Bounds on the charge gap of a ring of 8 sites in the Hubbard model

The eight sites have one orbital each, and the eight bonds are 1–2–…–8 and 1–8. The Hamiltonian is H = −t Σ hᵢⱼ + U Σ nᵢ↑nᵢ↓, where hᵢⱼ = Σσ (c†ᵢσ cⱼσ + h.c.) hops along a bond. Here t = 1 and U = 6, so energies are in units of t.

E(N) is the lowest energy of this finite lattice model with N electrons and any spin. We bound Δ = E(9) + E(7) − 2E(8).

Bounds are rounded outwards (lower ones down, upper ones up). Differences and percentages come from the printed numbers.

The one-electron levels are ±2, ±1.4142 (twice) and 0 (twice), so eight free electrons leave an open shell, with two in the two orbitals at 0. The graph is bipartite, so particle–hole symmetry gives E(9) = E(7) + 6.

energy | N = 7 | N = 8 | N = 9 | second difference
free electrons | −9.6568 | −9.6568 | −9.6568 | 0.0000
least interaction energy | 0 | 0 | 6 | 6
best determinant found (upper bounds) | −3.417 | −2.592 | 2.583 | 4.350
Lanczos vector (upper bounds) | −4.656 | −3.408 | 1.344 | 3.504

The Lanczos vectors have spins 1/2, 0 and 1/2. To prove Δ > 0, lower bounds on E(7) and E(9) must add up to more than 2×(−3.408) = −6.816. For each N we minimize ⟨H⟩ over moments for which ⟨A†B⟩ is a positive semidefinite matrix and ⟨A†(Σnᵢ − N)⟩ = 0, averaging over the 16 permutations of the sites that preserve H, and verify the dual solution in interval arithmetic. For N = 7 and 9 every multiplet has a member with total Sᶻ = ½, so that is fixed too. Rung 0 draws A and B from 1, cᵢσ, nᵢ, nᵢ↑nᵢ↓, cᵢ↑cᵢ↓ and the spins Sᵢ, and each later rung adds a family, all together with adjoints, spin-rotated images and i ↔ j.

rung | added | most moments | seconds | E(7) ≥ | E(8) ≥ | E(9) ≥ | Δ ≥ | Δ ≤
0 | – | 43 | 0.2 | −9.657 | −9.657 | −3.657 | −6.498 | 16.002
1 | nᵢ↓cᵢ↑ on the 8 sites | 59 | 0.2 | −5.946 | −4.247 | 0.054 | 0.924 | 5.182
2 | Sᶻᵢcⱼ↑ + S⁻ᵢcⱼ↓ on the 8 bonds | 106 | 0.3 | −5.329 | −3.785 | 0.671 | 2.158 | 4.258
3 | Sᶻᵢcₖ↑ + S⁻ᵢcₖ↓ on the 8 pairs i, k two bonds apart | 181 | 0.6 | −5.205 | −3.615 | 0.795 | 2.406 | 3.918
4 | S⁺ᵢcⱼ↓ on the 8 bonds | 274 | 1.4 | −5.182 | −3.615 | 0.818 | 2.452 | 3.918
5 | c†ᵢσ cⱼσ′ and cᵢσ cⱼσ′ on the 8 bonds | 337 | 1.7 | −5.174 | −3.615 | 0.826 | 2.468 | 3.918
6 | Sᶻᵢ(nⱼ↓ − ½)cⱼ↑ + S⁻ᵢ(nⱼ↑ − ½)cⱼ↓ on the 8 bonds | 443 | 2.5 | −5.044 | −3.536 | 0.956 | 2.728 | 3.760
7 | nᵢcⱼ↑ on the 8 bonds | 567 | 4.9 | −4.987 | −3.531 | 1.013 | 2.842 | 3.750
8 | the spin-½ parts of c†cc, one factor per site, on the 8 connected triples | 1046 | 22 | −4.909 | −3.502 | 1.091 | 2.998 | 3.692

Rung 1 is the first to prove Δ > 0. By the last, eight electrons are favoured over both 7 and 9 for every chemical potential between −3.408 + 4.909 = 1.501 and 1.091 + 3.408 = 4.499. Rung 2 shows that the determinants' 4.350 is too high. The last brackets on the three energies are 0.253, 0.094 and 0.253 wide, which makes that on Δ 0.694 wide, or 20% of the trial states' |Δ|.

Rung 8 gives these bounds when it is told less about the sector.

rung 8 with | E(7) ≥ | E(8) ≥ | E(9) ≥ | Δ ≥ | Δ ≤
no condition on Sᶻ | −4.967 | −3.502 | 1.033 | 2.882 | 3.692
only ⟨Σnᵢ⟩ = N | −4.967 | −3.502 | 1.033 | 2.882 | 3.692

These are some of the last rung's uncertified moments, with the symmetry-averaged trial states' in brackets.

moment | N = 7 | N = 8 | N = 9
⟨n₁⟩ | 0.875 (0.875) | 1.000 (1.000) | 1.125 (1.125)
Σ⟨nᵢ↑nᵢ↓⟩ | 0.358 (0.363) | 0.472 (0.463) | 1.358 (1.363)

Around other electron numbers, rung 8 gives:

N | E(N) ≥ | E(N) ≤ | Δ ≥ | trial Δ | Δ ≤
4 | −5.892 | −5.773 | – | – | –
5 | −6.183 | −6.020 | 0.099 | 0.313 | 0.639
6 | −6.049 | −5.954 | 0.816 | 1.232 | 1.422
7 | −4.909 | −4.656 | −0.239 | −0.050 | 0.456
8 | −3.502 | −3.408 | 2.998 | 3.504 | 3.692
9 | 1.091 | 1.344 | −0.239 | −0.050 | 0.456
10 | 5.951 | 6.046 | 0.816 | 1.232 | 1.422
11 | 11.817 | 11.980 | 0.099 | 0.313 | 0.639
12 | 18.108 | 18.227 | – | – | –